Ground-state bootstrap of two capacitively coupled Josephson junctions

Superconducting islands 1 and 2 and the ground, 0, are joined by the junctions 1–0 and 2–0. A junction of the default area, 1, has capacitance C and Josephson energy 2, in units of e²/2C. A further capacitance 2C joins 1–2. H = 4nᵀc⁻¹n + V, where c is the capacitance matrix in units of C, nⱼ = −i ∂/∂φⱼ counts Cooper pairs, with no cut-off, and
  V = −2 cos φ₁ − 2 cos φ₂.
Bound the ground energy E₀ on both sides.

Bounds, including derived ones, are rounded outwards (lower ones down, upper ones up). Gaps and growth factors come from the printed numbers, and keep two significant digits.

Here c = [3, −2; −2, 3], so the charging energy is 2.4n₁² + 3.2n₁n₂ + 2.4n₂². The ground state is invariant under (φ₁, φ₂) → (−φ₁, −φ₂) and (φ₁, φ₂) → (φ₂, φ₁). For an angle θ, write i[H, θ] = 2κm with [θ, m] = i, and V′ = i[m, V]. The stationarity of m sin tθ is the recursion 2κt⟨m cos tθ m⟩ = ⟨V′ sin tθ⟩ − ½κt³⟨cos tθ⟩. For instance, at t = 1:
  θ = φ₁: κ = 2.4, m = (3n₁ + 2n₂)/3, V′ = (6 sin φ₁ + 4 sin φ₂)/3
    ⟨m cos θ m⟩ = (15 − 18⟨cos φ₁⟩ − 15⟨cos 2φ₁⟩ − 10⟨cos(φ₁ + φ₂)⟩ + 10⟨cos(φ₁ − φ₂)⟩)/72

For a real periodic F, H is the local energy ε = (H exp F)/exp F plus a positive form in the operators ∂ⱼ − ∂ⱼF. Take
  F = 0.4 cos φ₁ + 0.4 cos φ₂
  ∂₁F = −0.4 sin φ₁
  ∂₂F = −0.4 sin φ₂
  ε = −0.384 − 1.04 cos φ₁ − 1.04 cos φ₂ + 0.192 cos 2φ₁ + 0.256 cos(φ₁ + φ₂) − 0.256 cos(φ₁ − φ₂) + 0.192 cos 2φ₂
A sum of squares proves ε ≥ −2.13, so E₀ ≥ −2.13. With more harmonics,
  F = 0.56 cos φ₁ + 0.56 cos φ₂ − 0.03 cos 2φ₁ − 0.02 cos(φ₁ + φ₂) + 0.2 cos(φ₁ − φ₂) − 0.03 cos 2φ₂
  ε = −0.79488 − 0.62016 cos φ₁ − 0.62016 cos φ₂ + 0.08832 cos 2φ₁ + 0.36096 cos(φ₁ + φ₂) − 0.19136 cos(φ₁ − φ₂) + 0.08832 cos 2φ₂ − 0.08064 cos 3φ₁ − 0.09856 cos(2φ₁ + φ₂) + 0.14336 cos(2φ₁ − φ₂) − 0.09856 cos(φ₁ + 2φ₂) + 0.14336 cos(φ₁ − 2φ₂) − 0.08064 cos 3φ₂ + 0.00432 cos 4φ₁ + 0.0048 cos(3φ₁ + φ₂) − 0.0096 cos(3φ₁ − φ₂) + 0.00736 cos(2φ₁ + 2φ₂) + 0.02624 cos(2φ₁ − 2φ₂) + 0.0048 cos(φ₁ + 3φ₂) − 0.0096 cos(φ₁ − 3φ₂) + 0.00432 cos 4φ₂
Now ε ≥ −1.73, so E₀ ≥ −1.73.

At level L, an operator O combines products of up to L of V's exponentials, and of up to L − 1 with one nⱼ. Every state has ⟨O†O⟩ ≥ 0, and the ground state is stationary and has ⟨O†[H, O]⟩ ≥ 0 too. The least and greatest ⟨H⟩ that they allow bound E₀, by exactly checked semidefinite duals. The gap is from the lower bound to the best trial energy, relative to the energy gained from V, −E₀ ≈ 1.44.

L | operators | lower, from ⟨O†O⟩ alone | lower | upper | gap | seconds
1 | 7 | −1.84 | −1.71 | none | 0.19 | 0.1
2 | 23 | −1.490 | −1.455 | −0.29 | 0.011 | 0.2
3 | 51 | −1.4492 | −1.43941 | −1.12 | 9.3×10⁻⁵ | 0.6
4 | 91 | −1.4417 | −1.43927600 | −1.25 | 2.8×10⁻⁷ | 3

Trial states give E₀ ≤ −1.344 (a product state) and E₀ ≤ −1.43927559 (all |nⱼ| ≤ 15). The bootstrap's upper bound can't pass about −1.381, the ground energy with n shifted by (1/3, 1/3), whose commutators are the same. With constraints left out at level 3:

restriction | lower | distance from the best trial energy grows by
no exponential multiplies an nⱼ | −1.471 | ×240
only multiples of one term's angle | −1.450 | ×80
⟨O†[H, O]⟩ ≥ 0 only at level 2, stationarity kept | −1.4428 | ×26
no product of three exponentials | −1.44022 | ×7.0

The constraints bound other means too. The last two columns are uncertified.

mean of | certified at level 3, with ⟨H⟩ ≤ the trial energy | an optimum of ⟨O†O⟩ ≥ 0 at level 1 | product state
cos φ₁ | [0.6063, 0.6104] | 0.65 | 0.57
n₁² | [0.2631, 0.2688] | 0.21 | 0.19
n₁n₂ | [−0.0901, −0.0863] | −0.080 | 0 within 10⁻⁴

O = −sin φ₁ + sin φ₂ has zero mean, ⟨O[H, O]⟩ ≤ 1.538 and ⟨O²⟩ ≥ 0.583, so E₁ − E₀ ≤ 2.639 (diagonalization gives 1.634). Second-order perturbation theory gives −1.667, which is provably too low. The harmonic approximation min V + ½Σω, with min V ≈ −4 and ω ≈ 1.79, 4, gives −1.105, which is provably too high.